Is there a bond in the 4fπ state of an electron and the charges 2/3 and 1/3?

An electron in ℝ³ has H = −½Δ − 2/(3r_A) − 1/(3r_B) in atomic units, with A and B fixed R apart. In ξ = (r_A+r_B)/R and η = (r_B−r_A)/R, the level that becomes 4f in the united atom, 4fπ, has axial angular momentum m = 1, no node in ξ and 2 nodes in η. With its energy E(R), does W = E + 2/(9R) have a well, or dip under its limit at infinite R?

Bounds are rounded outwards (lower ones down, upper ones up), with the well's depth rounded down and distances after "good to" up. The percentage comes from the printed numbers.

2pπ, 3dπ and 4fπ never cross, so at large R they end at −1/18 (n = 2 on A), −2/81 (n = 3 on A) and −1/72 (n = 2 on B) (in a tie B's state is lower, as it feels the larger neighbour), 4fπ with parabolic numbers n₁ = 0, n₂ = 0. There W ≈ −1/72 − 4/(9R) + 36/R³ (uncertified), which attracts at long range through the charges 2/3 and −2/3 of the fragments.

With E = −2p²/R², 2r_Ar_B(H−E) is the sum of X = −∂(ξ²−1)∂ + 1/(ξ²−1) + p²(ξ²−1) − Rξ on ξ > 1 and Y = −∂(1−η²)∂ + 1/(1−η²) + p²(1−η²) − (1/3)Rη on |η| < 1. X's lowest eigenvalue α and Y's third β grow with p and cancel at the level, so 4fπ lies above a trial energy exactly when α + β > 0 there. On Laguerre and Legendre series, X and Y are diagonal plus a sum of squares. Dropping the squares beyond a cut gives exact floors under α and β, and zeroing the coefficients beyond it gives ceilings.
An uncertified scan of the curve suggests three distances, and their energies the trial value W = −0.0255, where p² = (1/9)R + 0.01275R²:
R = 20, p² ≈ 7.3222: α ≥ −15.5 and β ≥ 16.3, so α + β ≥ 0.8.
R = 30, p² ≈ 14.808: α ≤ −21.18 and β ≤ 20.93, so α + β ≤ −0.25.
R = 40, p² ≈ 24.844: α ≥ −26.8 and β ≥ 27.3, so α + β ≥ 0.5.
So W is under −0.0255 at 30 but above it at 20 and 40, and has a minimum between. Shorter cuts at N Laguerre and L Legendre terms show how many that takes:
N | L | W(20) ≥ | W(30) ≤ | W(40) ≥ | well? | time
2 | 4 | −0.0290 | −0.0243 | −0.0453 | undecided | 6 ms
2 | 6 | −0.0240 | −0.0258 | −0.0256 | yes | 6 ms
3 | 8 | −0.0236 | −0.0258 | −0.0249 | yes | 5 ms

Closer triples narrow it. W(30) is at least 8.4×10⁻⁵ under W(28) and 4.2×10⁻⁵ under W(32). W(30.2) is at least 1.0×10⁻⁶ under W(30) and 1.5×10⁻⁷ under W(30.4). W(30.28) is at least 2.5×10⁻⁹ under W(30.26) and 9.8×10⁻⁹ under W(30.3). So a minimum lies within 0.02 of 30.28, where W ≤ −0.0259.

Here are more enclosures along 4fπ. The kinetic energy T, and W's slope, which the virial theorem gives as −(W+T)/R from unrounded values, are uncertified.
R | E | W + 1/72 | T | slope
18 | [−0.0346, −0.0345] | [−0.0084, −0.0082] | 0.0361 | −0.00077
24 | [−0.0345, −0.0344] | [−0.0114, −0.0112] | 0.0316 | −0.00027
30 | [−0.0334, −0.0333] | [−0.0122, −0.0120] | 0.0262 | −9×10⁻⁶
38 | [−0.0311, −0.0310] | [−0.0114, −0.0112] | 0.0190 | 0.00016
48 | [−0.0280, −0.0279] | [−0.0095, −0.0093] | 0.0143 | 0.00019
76 | [−0.0227, −0.0226] | [−0.0059, −0.0057] | 0.0138 | 7.9×10⁻⁵
120 | [−0.0195, −0.0194] | [−0.0038, −0.0036] | 0.0139 | 3.1×10⁻⁵

To cover the gaps between these points, note that the product RE falls as R grows, with slope −T. So a floor under E at R keeps W ≥ −0.035 inwards as far as (RE + 2/9)/(−0.035):
E(120) ≥ −0.0195 gives RW ≥ −2.34 + 2/9, good to 61.
E(61) ≥ −0.0249 gives RW ≥ −1.5189 + 2/9, good to 38.
E(38) ≥ −0.0311 gives RW ≥ −1.1818 + 2/9, good to 28.
E(28) ≥ −0.0338 gives RW ≥ −0.9464 + 2/9, good to 20.7.
E(20.7) ≥ −0.0347 gives RW ≥ −0.71829 + 2/9, good to 14.2.
E(14.2) ≥ −0.034 gives RW ≥ −0.4828 + 2/9, good to 7.5.
E(7.5) ≥ −0.0322 gives RW ≥ −0.2415 + 2/9, good to 0.6.
E(2) ≥ −0.0314 gives RW ≥ −0.0628 + 2/9, good to 0.
That is 8 steps. W ≥ −0.028 takes 16 steps (0.3 s). W ≥ −0.0262 takes 41 steps (0.2 s).

So the least W for R ≤ 120 is in [−0.0262, −0.0259], a gap of 2.5% of the depth 0.0120 that comes next. 4fπ is bound by at least 0.0120 hartree (0.32 eV) against −1/72. Multiplying both charges by t, at R/t, multiplies E by t² and the repulsion by t³, so it stays bound for t < 1 + 0.0120×30.28/(2/9), which is at least 2.6.